Covering a molecule with small reduced density matrices: 7 electrons in 6 orbitals of the radical [CH2]CC(=O)F with its C2–C3 bond stretched to 2.70 Å

The radical C₃H₄FO (SMILES [CH2]CC(=O)F, with its heavy atoms numbered from the left), with its C2–C3 bond stretched from 1.49 to 2.70 Å. Its heavy atoms lie in the xy plane. Bond lengths in Å: C2–H8 1.10. We keep 7 electrons in 6 delocalized ROHF/6-31G orbitals of the doublet, named by their main parts, and freeze the other 32. Filled in the mean field: 1 = σ(C2–H8), 2 = p(O) + σ(C2–C3), 3 = p(O) − σ(C2–C3). Half filled: 4 = pz(C1). Empty: 5 = σ*(C2–C3), 6 = σ*(C2–H8).

H = Σ h_pq E_pq + ½ Σ (pq|rs)(E_pq E_rs − δ_qr E_ps), where E_pq = a_p†a_q + b_p†b_q, and a and b annihilate up and down electrons. Our bounds are for this finite model, defined by these rounded integrals, with h_pq = h_qp, (pq|rs) = (qp|rs) = (rs|pq) and all others zero. Repulsion integrals under 10 were replaced by their mean field. All energies are in millihartree.
h11 = −2542, h22 = −2334, h33 = −2207, h44 = −1612, h55 = −2117, h66 = −1633, h12 = −10, h13 = 21, h14 = −15, h15 = −24, h16 = −142, h23 = 63, h24 = −1, h25 = 24, h34 = 1, h35 = 41, h36 = −12, h45 = 2, h46 = 42, h56 = −19
(11|11) = 671, (11|22) = 183, (11|33) = 249, (11|44) = 276, (11|55) = 408, (11|66) = 621, (22|22) = 519, (22|33) = 427, (22|44) = 151, (22|55) = 304, (22|66) = 175, (33|33) = 396, (33|44) = 182, (33|55) = 349, (33|66) = 239, (44|44) = 544, (44|55) = 255, (44|66) = 275, (55|55) = 474, (55|66) = 395, (66|66) = 628
(13|13) = 14, (14|14) = 13, (15|15) = 34, (16|16) = 149, (23|23) = 152, (25|25) = 53, (35|35) = 106, (46|46) = 11, (56|56) = 24
(11|12) = −38, (11|13) = 24, (11|14) = 51, (11|16) = 17, (11|23) = −62, (11|25) = 31, (11|35) = −112, (11|46) = −28, (11|56) = 27, (22|12) = 24, (22|13) = −14, (22|16) = 17, (22|23) = 79, (22|25) = −30, (22|35) = 109, (33|12) = 17, (33|13) = −16, (33|15) = 12, (33|16) = 33, (33|23) = 13, (33|25) = −25, (33|35) = 55, (44|14) = −36, (44|16) = 26, (44|23) = −31, (44|25) = 15, (44|35) = −53, (44|46) = 33, (44|56) = −10, (55|13) = −15, (55|14) = 11, (55|15) = 31, (55|16) = 89, (55|23) = −76, (55|35) = −56, (66|12) = −37, (66|13) = 28, (66|14) = 46, (66|23) = −59, (66|25) = 32, (66|35) = −110, (66|46) = −32, (66|56) = 18
(12|35) = 15, (13|15) = −18, (13|16) = −12, (13|23) = 11, (14|16) = −14, (15|16) = 25, (15|35) = −15, (15|56) = 17, (16|23) = −12, (16|25) = 10, (16|26) = −17, (16|35) = −33, (16|36) = 20, (16|46) = 24, (16|56) = −17, (23|25) = 55, (23|35) = 22, (25|35) = −47, (36|56) = −13

We want to raise a lower bound on the energy E of the lowest doublet by treating small clusters of orbitals exactly. Which clusters should they be, and how much does it matter that they agree where they overlap? The variational 2-RDM (two-electron reduced density matrix) lower bound, or bootstrap, is a semidefinite program. Its unknowns are the one- and two-body moments (expectation values), and it minimizes ⟨H⟩ under conditions that the true state meets. The moments that it finds, the minimizer, need not be those of any state. They can be taken real, and averaged over spin rotations. For an open shell, averaging over rotations makes the program smaller but the bound weaker. We start with the sum rules ⟨N⟩ = 7, ⟨E_pq N⟩ = 7⟨E_pq⟩ and ⟨S²⟩ = ¾, and with ⟨O†O⟩ ≥ 0 for every O that removes two electrons (the P condition), adds two (Q) or moves one (G). At each step we try several further conditions, and keep the cheapest that gains at least three quarters as much as the best.

For orbital 1, say, α1 = a1†a1, β1 = b1†b1, α1′ = 1 − α1, n1 = E11, m1 = 2 − n1, q1 = n1 − 1, S1 is its spin, and z1, s1 and d1 project on zero, single and double occupation. A configuration lists the number of electrons in each orbital. The upper bound comes from a trial state, here the lowest doublet eigenvector, at −9929.991. Its main configurations, with their weights rounded down, are 222100 94.0%, 220120 2.7%, 211120 1.0%, 022102 0.68%, 221110 0.60%, 202120 0.23%. Numbers are computed in floating point unless they are called proved. Proved bounds are rounded outwards. Unproved energies and gains can be off by 1 in their last digit, as we round them so that they add up. Working uses the printed numbers, an expectation value given without working uses the unrounded moments, and a 0 may be a small number rounded.

Step 1. P, Q and G give −9932.845, which leaves a gap of 2.854. We show a few of the moments, rounded, in units of 10⁻⁴. We mostly pick ones that differ a lot from the trial state's, or that a test below depends on.
moment | meaning | trial state | minimizer
q4 | excess electrons in pz(C1) | −3 | −7
m1n5 | holes in σ(C2–H8) times electrons in σ*(C2–C3) | 83 | 281
m1n6 | holes in σ(C2–H8) times electrons in σ*(C2–H8) | 340 | 415
q4n5 | excess electrons in pz(C1) times electrons in σ*(C2–C3) | −1 | 78
S1·S4 | spin correlation of σ(C2–H8) and pz(C1) | 0 | −77
S3·S4 | spin correlation of orbital 3 and pz(C1) | 0 | 53
E51² | a pair from σ(C2–H8) to σ*(C2–C3) | −444 | −783
Against the trial state, the minimizer changes the terms of H that move no electrons by +4.59. Among the others, it saves most on moving a pair from σ(C2–H8) to σ*(C2–C3) (−1.15), then an electron from σ(C2–H8) to pz(C1) (−1.09), then a pair from orbital 3 to σ*(C2–C3) (−0.95).

Erdahl's T1 condition is ⟨O†O + OO†⟩ ≥ 0 for any sum O of products of three annihilators. The three-body terms cancel. T2 is like T1, but for products of a creator followed by two annihilators. The negative eigenvalues of the whole T1 matrix, over spin orbitals, add up to −1165 in those units, with most weight on products of the orbitals 156 (18%), 146 (14%), 345 (9%) and 136 (6%). Those of T2 add up to −5089, led by 3†16 (6%), 1†15 (5%), 1†14 (4%) and 5†16 (4%).

To find the numbered tests, we scan thousands of simple inequalities at the minimizer, and pick a few that it breaks, favouring short ones with a large estimated gain.

(1) An odd number of electrons in σ(C2–H8), σ*(C2–C3) and σ*(C2–H8) leaves a net spin. With Y = m1 − n5 − n6 + 1 and T = S1 − S5 + S6, Y + 2Tz is odd, so its square is at least 1, and averaging over rotations gives 3Y² + 4T² ≥ 3.
⟨Y²⟩ = ⟨1 + 3 m1 − n5 − n6 + 2 z1 + 2 d5 + 2 d6 − 2 m1n5 − 2 m1n6 + 2 n5n6⟩ = 10000 + 3(239) − 990 − 221 + 2(107) + 2(446) + 2(101) − 2(281) − 2(415) + 2(162) = 9746
⟨T²⟩ = ⟨¾ s1 + ¾ s5 + ¾ s6 − 2 S1·S5 + 2 S1·S6 − 2 S5·S6⟩ = ¾(26) + ¾(98) + ¾(20) − 2(7) + 2(−12) − 2(−5) = 80
⟨3Y² + 4T² − 3⟩ = 3(9746) + 4(80) − 30000 = −442, which is impossible. The trial state gives 97.

(2) An orbital that is empty or doubly occupied acts as a spin ½ (Anderson's pseudospin), which adding a pair flips. W = ¼[(n4 − 1)(n5 − 1) − (E45² + E54²)] is a product of the pseudospins of pz(C1) and σ*(C2–C3). It is ¼ or −¾ if neither is singly occupied, and otherwise 0. So W ≤ ¼(1 − s4).
⟨¼(1 − s4) − W⟩ = ⟨¼ + ¼ q4 − ¼ s4 − ¼ q4n5 + ½ E54²⟩ = 2500 + ¼(−7) − ¼(9975) − ¼(78) + ½(0) = −15, which is impossible. The trial state gives 0.9.

We can ask that a few orbitals have a positive reduced density matrix, with only the electron numbers and spins that the other orbitals can complete. Its higher moments are new unknowns, shared with any other condition on those orbitals.
A condition's cost is its number of Lagrange multipliers: one for an equation or inequality, and r(r + 1)/2 for each spin block with r rows, which makes 2034 for P, Q and G. Its least eigenvalue is that of its matrix at the current minimizer, in the moments' units, with a row for each distinct product of operators. Its gain is the rise in the bound when we add it and solve again. A density matrix has a row for each allowed state. Higher moments are chosen to make the least eigenvalue as large as possible, even where kept conditions share them.
We rank the small sets of orbitals by an estimate of their gain, and try the leading ones and a few others.
condition | cost | least eigenvalue | gain
density matrix of {4,5} | 15 | −8.3 | 0.115
density matrix of {1,3,6} | 104 | −3.1 | 0.699
density matrix of {1,4,5} | 104 | −3.7 | 0.443
density matrix of {1,5,6} | 104 | −2.5 | 0.881
We keep the density matrix of {1,5,6}, and the gap falls to 1.973.

T2′ extends T2 by letting each of its two squares add its own single annihilators, on any of the same orbitals, to O. Braces limit O to some orbitals. Doublet or quartet limits O to that spin. Three-positivity is ⟨O†O⟩ ≥ 0 for every O with terms of degree one and three, with the three-body moments as new unknowns.
How much of that density matrix was needed? Each of these follows from it, and is tried in its place.
condition | cost | least eigenvalue | gain | part of its gain
T1 on {1,5,6} | 37 | −23 | 0.454 | 52%
quartet T2 on {1,5,6} | 45 | −13 | 0.217 | 25%
density matrices of {1,5}, {1,6} and {5,6} | 45 | −2.2 | 0.011 | 1%
T2′ on {1,5,6} | 606 | −25 | 0.525 | 60%
T1 on {1,5,6} plus T2′ on {1,5,6} | 643 | – | 0.619 | 70%
three-positivity on {1,5,6} | 1094 | −21 | 0.875 | 99%

Step 2.
moment | meaning | trial state | minimizer
z1 | σ(C2–H8) empty | 85 | 104
S1·S4 | spin correlation of σ(C2–H8) and pz(C1) | 0 | −49
S3·S4 | spin correlation of orbital 3 and pz(C1) | 0 | 43
E41 | an electron from σ(C2–H8) to pz(C1) | 5 | 70
E31q4 | an electron from σ(C2–H8) to orbital 3, times excess electrons in pz(C1) | 0 | 23

(3) The spin of σ(C2–H8) can't pair fully with pz(C1) and σ*(C2–H8) at once. They have spin j ≤ 1, and its product with a spin ½ is at least −(j + 1)/2. So S1·(S4 + S6) ≥ −s1.
⟨s1 + S1·S4 + S1·S6⟩ = 30 + (−49) + (−15) = −34, which is impossible. The trial state gives 21.8.

(4) This tests the amplitude for moving an electron from σ(C2–H8) to orbital 3 with the T1 operators u = a1a4b4 and v = a3a4b4, writing (u,v) for ⟨u†v + vu†⟩.
(u,u) = ⟨α1α4β4 + α1′α4′β4′⟩ = ⟨½ + ½ q4 − ½ s4 − ½ m1q4⟩ = 5000 + ½(−6) − ½(9983) − ½(36) = −12.5, which is already impossible
(v,v) = ⟨α3α4β4 + α3′α4′β4′⟩ = ⟨½ + ½ q4 − ½ s4 − ½ m3q4⟩ = 5000 + ½(−6) − ½(9983) − ½(3) = 4
(u,v) = ⟨−a3†a1 + a3†a1α4 + a3†a1β4⟩ = ⟨½ E31q4⟩ = ½(23) = 11.5
For O = u − v, (O,O) = −12.5 + 4 − 2(11.5) = −31.5, which is impossible. The trial state gives 3.2.

An independent density matrix keeps its higher moments to itself, which matters only if it has two or more orbitals in common with another.
condition | cost | least eigenvalue | gain if independent | gain
density matrix of {1,3,4} | 104 | −3.9 | – | 0.340
density matrix of {1,3,6} | 104 | −1.3 | 0.174 | 0.186
density matrix of {1,4,5} | 104 | −2.1 | 0.286 | 0.292
density matrix of {1,4,6} | 104 | −2.1 | 0.374 | 0.380
density matrix of {3,4,5} | 104 | −1.2 | – | 0.032
We keep the density matrix of {1,4,6}, and the gap falls to 1.593.

Step 3.
moment | meaning | trial state | minimizer
m1m3 | holes in σ(C2–H8) times holes in orbital 3 | 41 | 112
m1n5 | holes in σ(C2–H8) times electrons in σ*(C2–C3) | 83 | 173
n5n6 | electrons in σ*(C2–C3) times electrons in σ*(C2–H8) | 41 | 124
E41 | an electron from σ(C2–H8) to pz(C1) | 5 | 81
E53² | a pair from orbital 3 to σ*(C2–C3) | −3233 | −3291

The negative eigenvalues of T1 add up to −599, led by 136 (14%), 156 (13%), 356 (8%) and 135 (7%). Those of T2 add up to −2538, led by 5†16 (5%), 1†15 (5%), 1†13 (4%) and 5†35 (4%).

condition | cost | least eigenvalue | gain if independent | gain
density matrix of {1,3,4} | 104 | −2.3 | 0.191 | 0.274
density matrix of {1,3,6} | 104 | −0.85 | 0.125 | 0.136
density matrix of {1,4,5} | 104 | −1.9 | 0.184 | 0.330
density matrix of {4,5,6} | 104 | −1.1 | 0.024 | 0.051
We keep the density matrix of {1,4,5}, and the gap falls to 1.263.

Step 4.
moment | meaning | trial state | minimizer
q4 | excess electrons in pz(C1) | −3 | 3
n5n6 | electrons in σ*(C2–C3) times electrons in σ*(C2–H8) | 41 | 109
S3·S4 | spin correlation of orbital 3 and pz(C1) | 0 | 15
E65q4 | an electron from σ*(C2–C3) to σ*(C2–H8), times excess electrons in pz(C1) | 0 | 28
E51E63 | electrons from σ(C2–H8) to σ*(C2–C3) and from orbital 3 to σ*(C2–H8) | −279 | −179
Against the trial state, the minimizer changes the terms of H that move no electrons by +2.57. Among the others, it saves most on moving two electrons from σ(C2–H8) and orbital 3 to σ*(C2–C3) and σ*(C2–H8) (−0.43), then a pair from orbital 3 to σ*(C2–C3) (−0.32), then a pair from σ(C2–H8) to σ*(C2–C3) (−0.31).

(5) This tests the amplitude for moving an electron from σ*(C2–C3) to σ*(C2–H8) with the T1 operators u = a4b4a5 and v = a4b4a6.
(u,u) = ⟨α4β4α5 + α4′β4′α5′⟩ = ⟨½ − ½ q4 − ½ s4 + ½ q4n5⟩ = 5000 − ½(3) − ½(9981) + ½(8) = 12
(v,v) = ⟨α4β4α6 + α4′β4′α6′⟩ = ⟨½ − ½ q4 − ½ s4 + ½ q4n6⟩ = 5000 − ½(3) − ½(9981) + ½(−6) = 5
(u,v) = ⟨−a6†a5 + a6†a5α4 + a6†a5β4⟩ = ⟨½ E65q4⟩ = ½(28) = 14
For O = u − v, (O,O) = 12 + 5 − 2(14) = −11, which is impossible. The trial state gives 5.

condition | cost | least eigenvalue | gain if independent | gain
density matrix of {1,3,4} | 104 | −1.8 | 0.022 | 0.027
density matrix of {1,3,6} | 104 | −0.87 | 0.147 | 0.164
density matrix of {3,4,5} | 104 | −0.19 | 0.000 | 0.000
density matrix of {4,5,6} | 104 | −1.2 | 0.025 | 0.051
The last addition has cut the gain of the density matrix of {1,3,4} from 0.274 to 0.027. We keep the density matrix of {1,3,6}, and the gap falls to 1.099.

Step 5.
moment | meaning | trial state | minimizer
m1n5 | holes in σ(C2–H8) times electrons in σ*(C2–C3) | 83 | 150
n5n6 | electrons in σ*(C2–C3) times electrons in σ*(C2–H8) | 41 | 102
S3·S4 | spin correlation of orbital 3 and pz(C1) | 0 | 19
E41 | an electron from σ(C2–H8) to pz(C1) | 5 | 45
E61E53 | electrons from σ(C2–H8) to σ*(C2–H8) and from orbital 3 to σ*(C2–C3) | 713 | 778

The negative eigenvalues of T1 add up to −328, led by 156 (16%), 146 (10%), 345 (10%) and 136 (9%). Those of T2 add up to −1496, led by 5†16 (4%), 3†16 (4%), 5†56 (4%) and 1†15 (4%).

condition | cost | least eigenvalue | gain if independent | gain
density matrix of {1,2,6} | 104 | −0.44 | 0.044 | 0.061
density matrix of {1,3,4} | 104 | −0.56 | 0.001 | 0.008
density matrix of {3,4,5} | 104 | −0.45 | 0.001 | 0.001
density matrix of {4,5,6} | 104 | −1.1 | 0.008 | 0.027
We keep the density matrix of {1,2,6}, and the gap falls to 1.038.

These five additions cost 520. Leaving out each addition in turn would lose 0.389, 0.377, 0.379, 0.093 and 0.061. For comparison, P, Q and G would leave 0.938 with the density matrices of all triples at a cost of 2080, or 0.481 with all of T1 at a cost of 2695, or 0.039 with all of T2′ at a cost of 30201.

For the member of the multiplet with Sz = S, which S₊ annihilates, instead of the average over rotations, P, Q and G alone would cost 5772 and leave an energy gap of 1.580.

For the conditions that we kept, the Lagrange multipliers write H as a constant plus terms with nonnegative expectation values (a sum-of-squares certificate, too long to print). Rounding them and the trial state, checking in exact arithmetic and rounding the result outwards proves −9931.029 ≤ E ≤ −9929.990.
Evaluating the certificate in the trial state shows where the remaining gap is, rounded so as to add up: 0.093 in P, 0.071 in Q, 0.484 in G, 0.125 in the density matrix of {1,5,6}, 0.097 in the density matrix of {1,4,6}, 0.098 in the density matrix of {1,4,5}, 0.038 in the density matrix of {1,3,6} and 0.032 in the density matrix of {1,2,6}.